Ground-state bootstrap of two planar rotors with cosine coupling

The angles φⱼ have period 2π, and nⱼ = −i ∂/∂φⱼ has no cut-off. H = n₁² + n₂² + V, with
  V = −6 cos 2φ₁ − 4 cos(φ₁ − φ₂) − 6 cos 2φ₂ + 2 cos 3φ₁ − 2 cos 3φ₂.
Bound the ground energy E₀ on both sides.

Bounds are rounded outwards (lower ones down, upper ones up). Gaps and growth factors come from the printed numbers.

The ground state is invariant under (φ₁, φ₂) → (−φ₁, −φ₂) and (φ₁, φ₂) → (φ₂ + π, φ₁ + π). For an angle θ, write i[H, θ] = 2κm with [θ, m] = i, and V′ = i[m, V]. The stationarity of m sin tθ is the recursion 2κt⟨m cos tθ m⟩ = ⟨V′ sin tθ⟩ − ½κt³⟨cos tθ⟩. For instance, at t = 1:
  θ = 3φ₁: κ = 9, m = (1/3)n₁, V′ = (12 sin 2φ₁ + 4 sin(φ₁ − φ₂) − 6 sin 3φ₁)/3
    ⟨m cos θ m⟩ = (−6 + 12⟨cos φ₁⟩ − 27⟨cos 3φ₁⟩ + 4⟨cos(2φ₁ + φ₂)⟩ − 12⟨cos 5φ₁⟩ − 4⟨cos(4φ₁ − φ₂)⟩ + 6⟨cos 6φ₁⟩)/108
  θ = 2φ₁: κ = 4, m = 0.5n₁, V′ = 6 sin 2φ₁ + 2 sin(φ₁ − φ₂) − 3 sin 3φ₁
    ⟨m cos θ m⟩ = (6 − 3⟨cos φ₁⟩ − 4⟨cos 2φ₁⟩ + 2⟨cos(φ₁ + φ₂)⟩ − 6⟨cos 4φ₁⟩ − 2⟨cos(3φ₁ − φ₂)⟩ + 3⟨cos 5φ₁⟩)/16
  θ = φ₁ − φ₂: κ = 2, m = 0.5n₁ − 0.5n₂, V′ = 6 sin 2φ₁ + 4 sin(φ₁ − φ₂) − 6 sin 2φ₂ − 3 sin 3φ₁ − 3 sin 3φ₂
    ⟨m cos θ m⟩ = 0.5 + 1.5⟨cos(φ₁ + φ₂)⟩ − 0.25⟨cos(φ₁ − φ₂)⟩ − 0.375⟨cos(2φ₁ + φ₂)⟩ + 0.375⟨cos(φ₁ + 2φ₂)⟩ − 0.75⟨cos(3φ₁ − φ₂)⟩ − 0.5⟨cos(2φ₁ − 2φ₂)⟩ − 0.75⟨cos(φ₁ − 3φ₂)⟩ + 0.375⟨cos(4φ₁ − φ₂)⟩ − 0.375⟨cos(φ₁ − 4φ₂)⟩

For a real periodic F, H is the local energy ε = (H exp F)/exp F plus a positive form in the operators ∂ⱼ − ∂ⱼF. Take
  F = 0.7 cos 2φ₁ + 0.3 cos(φ₁ − φ₂) + 0.7 cos 2φ₂ − 0.1 cos 3φ₁ + 0.1 cos 3φ₂
  ∂₁F = −1.4 sin 2φ₁ − 0.3 sin(φ₁ − φ₂) + 0.3 sin 3φ₁
  ∂₂F = 0.3 sin(φ₁ − φ₂) − 1.4 sin 2φ₂ − 0.3 sin 3φ₂
  ε = −2.14 + 0.42 cos φ₁ − 0.42 cos φ₂ − 3.2 cos 2φ₁ − 0.84 cos(φ₁ + φ₂) − 3.4 cos(φ₁ − φ₂) − 3.2 cos 2φ₂ + 1.1 cos 3φ₁ + 0.09 cos(2φ₁ + φ₂) − 0.09 cos(φ₁ + 2φ₂) − 1.1 cos 3φ₂ + 0.98 cos 4φ₁ + 0.42 cos(3φ₁ − φ₂) + 0.09 cos(2φ₁ − 2φ₂) + 0.42 cos(φ₁ − 3φ₂) + 0.98 cos 4φ₂ − 0.42 cos 5φ₁ − 0.09 cos(4φ₁ − φ₂) + 0.09 cos(φ₁ − 4φ₂) + 0.42 cos 5φ₂ + 0.045 cos 6φ₁ + 0.045 cos 6φ₂
A sum of squares proves ε ≥ −10.13, so E₀ ≥ −10.13.

At level L, an operator O combines products of up to L of V's exponentials, and of up to L − 1 with one nⱼ. Every state has ⟨O†O⟩ ≥ 0, and the ground state is stationary and has ⟨O†[H, O]⟩ ≥ 0 too. The least and greatest ⟨H⟩ that they allow bound E₀, by exactly checked semidefinite duals. The gap is from the lower bound to the best trial energy, relative to the zero-point energy, E₀ − min V ≈ 6.79.

L | operators | lower, from ⟨O†O⟩ alone | lower | upper | gap | seconds
1 | 13 | −12.03 | −11.88 | none | 0.39 | 0.08
2 | 79 | −9.2143 | −9.2107 | −1.10 | 4.7×10⁻⁴ | 2

Trial states give E₀ ≤ −9.183 (a product state) and E₀ ≤ −9.2075 (all |nⱼ| ≤ 15). With constraints left out at level 2:

restriction | lower | distance from the best trial energy grows by
only multiples of one term's angle | −9.35 | ×45
⟨O†[H, O]⟩ ≥ 0 only at level 1, stationarity kept | −9.2136 | ×1.9
no new operator uses 3φ₁ or 3φ₂ | −9.270 | ×20
no new operator uses 2φ₁ or 2φ₂ | −9.43 | ×70
no new operator uses φ₁ − φ₂ | −9.227 | ×6.1

The constraints bound other means too. The last two columns are uncertified.

mean of | certified at level 2, with ⟨H⟩ ≤ the trial energy | an optimum of ⟨O†O⟩ ≥ 0 at level 1 | product state
cos(φ₁ − φ₂) | [0.8557, 0.8588] | 0.88 | 0.85
cos 2φ₁ | [0.7189, 0.7205] | 0.77 | 0.78
cos 3φ₁ | [−0.0881, −0.0862] | −0.65 | −0.57
n₁² | [1.599, 1.610] | 1.65 | 1.99
n₁n₂ | [−0.1369, −0.1301] | −0.11 | 0 within 10⁻⁴

Second-order perturbation theory gives −13.44, which is provably too low. The harmonic approximation min V + ½Σω, with min V ≈ −16 and ω ≈ 4.37, 9.64, gives −8.995, which is provably too high.